Order of two Bloch levels at Γ in a face-centred orthorhombic lattice with space group Fddd

A particle in the infinite continuum has H = −∇² + V, with

V = −3 C₁
C₁ = sin(x + y) sin z + cos(x − y) cos z

The coordinates are the phases bᵢ·r of the conventional cell's reciprocal basis, so ∇² = ∂x² + 1.5∂y² + 2∂z², with energies in units of ħ²b₁²/2m. Reciprocal vectors G = (h, j, l) have integer entries that are all even or all odd, and |G|² = h² + 1.5j² + 2l².

At Bloch vector k = (0, 0, 0), sector A is even under (x, y, z) → (−x + π/2, −y + π/2, z) and (−x + π/2, y, −z + π/2), and odd under (x + π/2, y + π/2, −z). Sector B is even under (−x, y + π/2, z + π/2), and odd under (x + π/2, −y, z + π/2) and (x + π/2, y + π/2, −z). Bound their lowest levels, E_A and E_B, and Δ = E_B − E_A.

Bounds are rounded outwards (lower ones down, upper ones up). Percentages, and bounds on Δ for this V, come from the printed numbers.

Term by term V ≥ −(3×2) = −6, and subdividing the cell proves V ≥ v = −4.25.

Sector A has symmetrized waves of kinetic energy 4, 4.5, 6, …, of which six are needed.

function | kinetic energy t | mean square
f₁ = sin 2x | 4 | 1/2
f₂ = sin(x + y) cos z + cos(x − y) sin z | 4.5 | 1/2
f₃ = sin 2y | 6 | 1/2
f₄ = sin 2z | 8 | 1/2
f₅ = cos(3x + y) sin z − sin(3x − y) cos z | 12.5 | 1/2
f₆ = sin 2x sin 2y sin 2z | 18 | 1/8

C₁f₁ = (1/2) f₂ − (1/2) f₅
Vf₁ = −1.5 f₂ + 1.5 f₅
C₁f₂ = (1/2) f₁ + (1/2) f₃ + (1/2) f₄ + (1/2) f₆
Vf₂ = −1.5 f₁ − 1.5 f₃ − 1.5 f₄ − 1.5 f₆

So f₁ has energy θ = 4, and squared couplings (after normalization) w₂ = 1.5² = 2.25 and w₅ = 1.5² = 2.25. Orthogonal to f₁ and f₂, H ≥ t + v ≥ 6 − 4.25 = 1.75. So E = 0.73 is a lower bound if the Schur complement of H − E on f₁ and f₂ is nonnegative. Each other function lowers that by at most the product of its couplings over t + v − E, which leaves 1/2 × [[a, b], [b, c]], with
a = 3.27 − 2.25/7.52 ≥ 2.97
c = 3.77 − 2.25/1.02 − 2.25/3.02 − 0.5625/13.02 ≥ 0.775
b = −1.5
As a > 0 and ac ≥ b², E_A ≥ 0.73. From above, f₁ + u f₂ has energy (4 − 3 u + 4.5 u²)/(1 + u²), and u = 0.85 gives E_A ≤ 2.73.

Sector B starts at t = 4, 4.5, 12.5, …, of which five are needed.

function | t | mean square
g₁ = cos 2x | 4 | 1/2
g₂ = cos(x + y) cos z − sin(x − y) sin z | 4.5 | 1/2
g₃ = sin(3x + y) sin z + cos(3x − y) cos z | 12.5 | 1/2
g₄ = cos 2y cos 2z | 14 | 1/4
g₅ = cos 2x sin 2y sin 2z | 18 | 1/8

C₁g₁ = (1/2) g₂ + (1/2) g₃
Vg₁ = −1.5 g₂ − 1.5 g₃
C₁g₂ = (1/2) g₁ + (1/2) g₄ + (1/2) g₅
Vg₂ = −1.5 g₁ − 1.5 g₄ − 1.5 g₅

Here θ = 4, and w₂ = 1.5² = 2.25 and w₃ = 1.5² = 2.25. Keeping g₁ and g₂, with E = 2.41 below 12.5 − 4.25:
a = 1.59 − 2.25/5.84 ≥ 1.204
c = 2.09 − 1.125/7.34 − 0.5625/11.34 ≥ 1.887
b = −1.5
As a > 0 and ac ≥ b², E_B ≥ 2.41. From above, g₁ + u g₂ has energy (4 − 3 u + 4.5 u²)/(1 + u²), and u = 0.85 gives E_B ≤ 2.73.

So far −0.32 ≤ Δ ≤ 2, which leaves the order open. Now let P project on a sector's n functions of least kinetic energy, listed above or not. Ritz's upper bound ignores the rest. Schur's lower bound keeps the couplings to them, but lowers V to −4.25 among them. Aronszajn's lowers W = V + 4.25 ≥ 0 to WP(PWP)⁻¹PW, and also bounds the second level, which Temple's inequality needs.

sector | n | Ritz (upper) | Schur | Aronszajn | Temple | (upper − best lower)/splitting | time
A | 1 | 4.00 | −0.31 | 0.18 | no bound | 903% | 5 ms
A | 3 | 2.44 | 1.68 | 1.86 | 0.71 | 137% | 5 ms
A | 7 | 2.1158 | 2.1077 | 2.1083 | 2.0678 | 1.8% | 5 ms
A | 16 | 2.10965 | 2.10953 | 2.10953 | 2.10828 | 0.028% | 6 ms
A | 37 | 2.10954747 | 2.10954743 | 2.10954743 | 2.10954663 | 9.5×10⁻⁶% | 8 ms
B | 1 | 4.00 | −0.31 | 0.18 | −77.03 | 903% | 5 ms
B | 3 | 2.594 | 2.501 | 2.508 | 2.327 | 20% | 5 ms
B | 7 | 2.5350 | 2.5321 | 2.5323 | 2.5185 | 0.64% | 6 ms
B | 18 | 2.532709 | 2.532677 | 2.532677 | 2.532349 | 0.0076% | 6 ms
B | 40 | 2.53268053 | 2.53268052 | 2.53268052 | 2.53268034 | 2.4×10⁻⁶% | 9 ms

Hence 0.42313305 ≤ Δ ≤ 0.42313310, and A is lower. Among all the levels at this k (uncertified), E_A is band 2 and E_B is band 3.

First-order perturbation theory gives Δ = 0, missing the splitting. Second order gives 4 − 2.25/0.5 − 2.25/8.5 ≈ −0.765 for A, which is provably too low, by about 679% of |Δ|. For B it gives 4 − 2.25/0.5 − 2.25/8.5 ≈ −0.765, which is provably too low, by about 779% of |Δ|.

With λV in place of V, second order predicts Δ ≈ 0 at every λ.

λ | certified Δ
−1 | [0.423, 0.424]
0.25 | [0.0212, 0.0213]
0.5 | [0.115, 0.116]
1 | [0.423, 0.424]
2 | [1.16, 1.17]
4 | [2.62, 2.63]